Temple and Lehmann bounds for an attractive power law in two dimensions, |m| = 1

In the continuum in two dimensions, H = −∇² + V(r) (ħ = 1, mass ½), with V(r) = −1/r^(4/3). Bound the lowest level E with |m| = 1, using N-term polynomials in r times r^(3/2) e^(−0.25r) or in r² times r^(3/2) e^(−0.0125r²) as reduced radial functions. Errors are relative to the binding energy.

Bounds are rounded outwards (lower ones down, upper ones up), and Temple's parameter ρ is rounded down. Errors and the gap come from the printed numbers.

Temple's bound, E ≥ ⟨H⟩ − σ²/(ρ − ⟨H⟩) with σ² = ⟨H²⟩ − ⟨H⟩², follows from (H − E)(H − ρ) ≥ 0. It needs a ρ above ⟨H⟩ and no higher than the rest of this sector's spectrum. Interval arithmetic shows V + 0.75/r² ≥ −0.01131 − 0.0027/sinh²(0.12r) − 0.16482816 sech²(0.12r). That Pöschl–Teller potential, a constant plus α²s(s − 1)/sinh²(αr) − α²b(b + 1) sech²(αr) with α = 0.12, s = 0.75 and b = 2.92, adds −α²(b − s − 2n)² to that constant for n nodes. It therefore has its second level at −0.01131 − (0.12·0.17)² ≈ −0.01173, so take ρ = −0.012. For reference, node counting gives −0.0382360 < E < −0.0382359. The tables give the N-term Ritz upper bound, that state's variance and Temple bound, and Lehmann's lower bound. Brackets give errors from the middle of the node count's interval.

For u = r^(3/2) e^(−0.25r), Hu/u = −1/r^(4/3) + 0.75/r − 0.0625. ⟨1/r^(4/3)⟩ ≈ 0.09951520 and ⟨1/r⟩ = 1/6 ≈ 0.1666667, so ⟨H⟩ ≈ −0.0370152. The square is 1/r^(8/3) − 1.5/r^(7/3) + 0.5625/r² + 0.125/r^(4/3) − 0.09375/r + 0.00390625, so ⟨H²⟩ ≈ 0.02343924 − 0.04478184 + 0.02343750 + 0.01243940 − 0.01562500 + 0.00390625 ≈ 0.00281555 and σ² ≈ 0.0014454. Temple subtracts 0.0014454/0.025015 ≈ 0.05778.
With u normalized and ru added, the matrices of 1, H and H² are S ≈ [[1, 8], [8, 80]], H ≈ [[−0.0370152, −0.280748], [−0.280748, −1.89215]] and G ≈ [[0.00281555, 0.0193814], [0.0193814, 0.173429]]. From the unrounded entries, Ritz's equation is λ² + 0.0225876λ − 0.000548811 ≈ 0. Lehmann's bound, the best Temple bound in the span, is the root below ρ of det(G − ρH − λ(H − ρS)), here λ² − 0.00594860λ − 0.00934204 ≈ 0.
N | Ritz | its σ² | its Temple bound | Lehmann
1 | −0.0370 (3.2%) | 0.001445 | −0.0948 (148%) | −0.0948 (148%)
2 | −0.03730 (2.4%) | 0.00154 | −0.0982 (157%) | −0.0938 (145%)
3 | −0.03788 (0.93%) | 0.00127 | −0.0870 (128%) | −0.0611 (60%)
4 | −0.03805 (0.49%) | 0.001085 | −0.0798 (109%) | −0.0606 (58%)
6 | −0.038173 (0.16%) | 0.000793 | −0.0685 (79%) | −0.0534 (40%)
8 | −0.038208 (0.073%) | 0.000607 | −0.0614 (61%) | −0.0500 (31%)
At N = 8 (70 ms), the Ritz state's innermost 1% of probability carries 98% of σ², and its outermost 1% carries under 1%. The node count's ρ = −0.0067 would take Lehmann's bound to −0.0396 (3.6%).

For u = r^(3/2) e^(−0.0125r²), Hu/u = −1/r^(4/3) + 0.1 − 0.000625r². ⟨1/r^(4/3)⟩ ≈ 0.0763487 and ⟨r²⟩ = 80, so ⟨H⟩ ≈ −0.0263487. The square is 1/r^(8/3) − 0.2/r^(4/3) + 0.01 + 0.00125r^(2/3) − 0.000125r² + 0.000000390625r⁴, so ⟨H²⟩ ≈ 0.009899 − 0.015270 + 0.010000 + 0.005090 − 0.010000 + 0.003750 ≈ 0.003469 and σ² ≈ 0.002775. Temple subtracts 0.002775/0.01435 ≈ 0.1934.
Adding r²u gives S ≈ [[1, 80], [80, 9600]], H ≈ [[−0.0263487, −2.07193], [−2.07193, −60.0467]] and G ≈ [[0.00346884, 0.128233], [0.128233, 18.0709]]. From the unrounded entries, Ritz's equation is λ² − 0.00578584λ − 0.000847106 ≈ 0. Lehmann's is λ² + 0.0763429λ − 0.0217058 ≈ 0.
N | Ritz | its σ² | its Temple bound | Lehmann
1 | −0.02634 (31%) | 0.00277 | −0.220 (475%) | −0.220 (475%)
2 | −0.02635 (31%) | 0.00283 | −0.224 (486%) | −0.191 (400%)
3 | −0.0316 (17%) | 0.00298 | −0.184 (381%) | −0.1261 (230%)
4 | −0.03197 (16%) | 0.00329 | −0.197 (415%) | −0.1188 (211%)
6 | −0.03389 (11%) | 0.00369 | −0.203 (431%) | −0.1006 (163%)
8 | −0.0349 (8.7%) | 0.00396 | −0.208 (444%) | −0.0923 (141%)
At N = 8 (70 ms), the Ritz state's innermost 1% of probability carries 82% of σ², and its outermost 1% carries 1%.

With ρ = −0.012, the tables give at best −0.0500 ≤ E ≤ −0.038208, a gap of 31%.